Pairing of 4 active electrons in shells of a cubic grain: quasi-spin bounds

The model keeps four levels at ε = 0, 3, 6, 8 (in model units), with room for Ω = 1, 3, 3, 3 time-reversed pairs. All 4 electrons are paired (seniority 0). With p_j pairs in level j, and S₊ = Σ S_j₊ creating a pair in any state,
H = 6 p₂ + 12 p₃ + 16 p₄ − G S₊S₋, G = 2.
Bound the lowest energy E in this sector.

Bounds are rounded outwards (lower ones down, upper ones up), and the terms that go into them to the safe side. Gaps come from the printed numbers, unless stated otherwise.

The levels are quasi-spins 1/2, 3/2, 3/2, 3/2, with S_j₊S_j₋ = p_j(Ω_j − p_j + 1). The Fermi sea p = (1, 1, 0, 0) gives E ≤ 6 − 2·(1·1 + 1·3) = −2. The total quasi-spin is ≤ 5, so its Casimir gives S₊S₋ ≤ 2·9 = 18 and E ≥ 6 − 2·18 = −30. The state φ that attains 18 fills each level to 1/5, and has energy (1/5)·102 − 36 ≤ −15.60.

Cauchy–Schwarz. With weights w = 0.177, 0.346, 0.257, 0.22 of sum 1, S₊S₋ ≤ Σ S_j₊S_j₋/w_j, so H ≥ Σ f_j(p_j) with convex f_j:
f₁ = −(2/0.177) p(2 − p), increments −11.30
f₂ = 6 p − (2/0.346) p(4 − p), increments −11.34, 0.22, 11.78
f₃ = 12 p − (2/0.257) p(4 − p), increments −11.35, 4.22, 19.78
f₄ = 16 p − (2/0.22) p(4 − p), increments −11.27, 6.91, 25.09
The 2 smallest increments end at −11.34 (next: −11.30) and give p = (0, 1, 1, 0), so E ≥ 0 − 11.342 − 11.347 + 0 ≥ −22.69.

Schur complement. The state φ draws 2 of 10 places without replacement, so its energy variance is (2·8/9)·[1308/10 − (102/10)²] ≤ 47.574. Orthogonal to φ the quasi-spin is ≤ 4, so S₊S₋ ≤ 1·8 and H ≥ 6 − 2·8 = −10. The lower root of (−15.6 − E)(−10 − E) = 47.574 gives E ≥ −20.25.

Two-level pieces. Write H as a sum of three pieces, each with one step of the spectrum and a share of G, so that E is at least the sum of their minima. With q pairs above level k, a piece is tridiagonal in q, for two quasi-spins that Perron–Frobenius makes maximal.
k | piece | quasi-spins | q | lowest ≥
1 | 6 q − 0.74 S₊S₋ | 1/2, 9/2 | 1 to 2 | −3.682
2 | 6 q − 0.9 S₊S₋ | 2, 3 | 0 to 2 | −10.777
3 | 4 q − 0.36 S₊S₋ | 7/2, 3/2 | 0 to 2 | −5.202
Piece 1 has diagonal (−1.4, 0.16) and off-diagonal −0.74·(4). Shifted by 3.682, its pivots are 2.28, 0.0026 > 0.
Piece 2 has diagonal (−5.4, −3, 3) and off-diagonal −0.9·(6, √40). Shifted by 10.777, its pivots are 5.38, 2.35, 0.013 > 0.
Piece 3 has diagonal (−4.32, 0.4, 6.56) and off-diagonal −0.36·(6, √28). Shifted by 5.202, its pivots are 0.882, 0.312, 0.14 > 0.
Summing all three, E ≥ −19.67.

Barta. No off-diagonal element of H is positive, so E is at least the least local energy Hψ/ψ of any ψ > 0. With the amplitude Π x_j^p_j on each placement of the 2 pairs, Hψ/ψ = Σ 2ε_j p_j − G[2 + (Σ p_j/x_j)(Σ (Ω_j − p_j) x_j)]. For x = 1, 0.6705, 0.4973, 0.4243, the five lowest of the 9 fillings p and the highest are
(0, 0, 2, 0): 24 − 2·(2 + 4.02172·4.7817) ≥ −18.462
(0, 2, 0, 0): 12 − 2·(2 + 2.98285·4.4353) ≥ −18.460
(1, 1, 0, 0): 6 − 2·(2 + 2.49143·4.1058) ≥ −18.459
(0, 0, 0, 2): 32 − 2·(2 + 4.71365·4.9277) ≥ −18.455
(0, 0, 1, 1): 28 − 2·(2 + 4.3677·4.8547) ≥ −18.408
(1, 0, 0, 1): 16 − 2·(2 + 3.35683·4.352) ≥ −17.218
So E ≥ −18.462.

The projected BCS state (S₁₊ + 0.69 S₂₊ + 0.51 S₃₊ + 0.43 S₄₊)²|0⟩/2! has a squared norm of about 6.09, the t² coefficient of (1 + t) (1 + 0.4761 t)³ (1 + 0.2601 t)³ (1 + 0.1849 t)³. It has ⟨p⟩ ≈ 0.454, 0.771, 0.449, 0.326 and, from unrounded values, Σ 2ε_j⟨p_j⟩ ≤ 15.23086 and ⟨S₊S₋⟩ ≥ 16.6964, so E ≤ 15.23086 − 2·16.6964 ≤ −18.1619. Barta's least and greatest local energies Hψ/ψ for a converged ψ > 0 (9 components, 10 ms) give −18.1651 ≤ E ≤ −18.1650, with ⟨p⟩ ≈ 0.457, 0.775, 0.444, 0.323. That upper bound is a gain of 16.165 on the sea, of which this projected state misses 0.019%.

The column G = 2 gives the gap from each lower bound above to −18.1650, as a share of that gain. The other two use their own gains, and retuned, unrounded bounds.
method | G = 0.5 | G = 2 | G = 8 | time
Casimir | 533% | 73% | 14% | <1 ms
Cauchy–Schwarz | 184% | 28% | 16% | 30 ms
Schur | 411% | 13% | 0.11% | <1 ms
two-level pieces | 130% | 9.3% | 0.39% | 20 ms
Barta | 39% | 1.8% | 0.070% | 10 ms